Temple's inequality for a quadratic-plus-quartic potential in five dimensions

(a) A particle in five dimensions has H = −∇² + V with V = r⁴/2 + r²/4 (ħ²/2m = 1). E₀ is its lowest energy with angular momentum ℓ = 2. Enclose E₀ from the mean and variance of H in simple states, with a proved bound on the next level.
(b) As in (a), with ℓ = 3.

Bounds are rounded outwards (lower ones down, upper ones up), and ρ is rounded down. Gaps and percentages come from the rounded numbers as printed.

(a) Writing ψ = r²Yf(r), with Y a spherical harmonic, makes f a radial function in 9 dimensions, with ∇²f = f″ + 8f′/r and weight r⁸.

Let E₁ be the next level in this sector. The harmonic potential V₀ = 4r² has levels eₙ = 2(4n + 9). Since
  V − V₀ + 225/32 = r⁴/2 − 15r²/4 + 225/32 = (1/2)(r² − 15/4)² ≥ 0
min–max gives E₁ ≥ 26 − 225/32 = 607/32.

If E₁ ≥ ρ, then (H − E₀)(H − ρ) ≥ 0, so a state of mean energy η < ρ and variance σ² gives Temple's bounds η − σ²/(ρ − η) ≤ E₀ ≤ η. Take ρ = 94/5.

For f = φ = e^(−11r²/12), (H − 33/2)f = (r⁴/2 − 28r²/9)φ. Averaging over the normalized φ², ⟨rⁿ⁺²⟩/⟨rⁿ⟩ = 3(n + 9)/11, so ⟨r²⟩ = 27/11, ⟨r⁴⟩ = 81/11, ⟨r⁶⟩ = 3159/121 and ⟨r⁸⟩ = 142155/1331. Then
  (f, (H − 33/2)f) = ⟨r⁴/2 − 28r²/9⟩ = 81/22 − 84/11 = −87/22
  ‖(H − 33/2)f‖² = ⟨r⁸/4 − 28r⁶/9 + 784r⁴/81⟩ = 142155/5324 − 9828/121 + 784/11 = 89179/5324
so η = 33/2 − 87/22 = 138/11 and σ² = 89179/5324 − (87/22)² = 1480/1331. Thus E₀ ≥ 138/11 − (1480/1331)/(94/5 − 138/11) = 64349/5203 > 12.367.

So 12.367 ≤ E₀ ≤ 12.546, a gap of 1.4% of the height above the bottom of the well. Numerically (uncertified) E₀ ≈ 12.4815. On the same scale the lower bound misses it by 0.92%, and the upper by 0.52%. By Eckart's inequality this state has a squared overlap of at least (ρ − η)/(ρ − E₀) ≥ (344/55)/(94/5 − 12.367) ≥ 0.972 with the true one.

(b) Writing ψ = r³Yf(r), with Y a spherical harmonic, makes f a radial function in 11 dimensions, with ∇²f = f″ + 10f′/r and weight r¹⁰.

The harmonic potential V₀ = 4r² has levels eₙ = 2(4n + 11). Since
  V − V₀ + 225/32 = r⁴/2 − 15r²/4 + 225/32 = (1/2)(r² − 15/4)² ≥ 0
min–max gives E₁ ≥ 30 − 225/32 = 735/32.

Take ρ = 91/4.

For f = φ = e^(−r²), (H − 22)f = (r⁴/2 − 15r²/4)φ. Averaging over the normalized φ², ⟨rⁿ⁺²⟩/⟨rⁿ⟩ = (n + 11)/4, so ⟨r²⟩ = 11/4, ⟨r⁴⟩ = 143/16, ⟨r⁶⟩ = 2145/64 and ⟨r⁸⟩ = 36465/256. Then
  (f, (H − 22)f) = ⟨r⁴/2 − 15r²/4⟩ = 143/32 − 165/16 = −187/32
  ‖(H − 22)f‖² = ⟨r⁸/4 − 15r⁶/4 + 225r⁴/16⟩ = 36465/1024 − 32175/256 + 32175/256 = 36465/1024
so η = 22 − 187/32 = 517/32 and σ² = 36465/1024 − (187/32)² = 187/128. Thus E₀ ≥ 517/32 − (187/128)/(91/4 − 517/32) = 107591/6752 > 15.934.

So 15.934 ≤ E₀ ≤ 16.157, a gap of 1.4% of the height above the bottom of the well. Numerically (uncertified) E₀ ≈ 16.0552. On the same scale the lower bound misses it by 0.75%, and the upper by 0.63%. By Eckart's inequality this state has a squared overlap of at least (ρ − η)/(ρ − E₀) ≥ (211/32)/(91/4 − 15.934) ≥ 0.967 with the true one.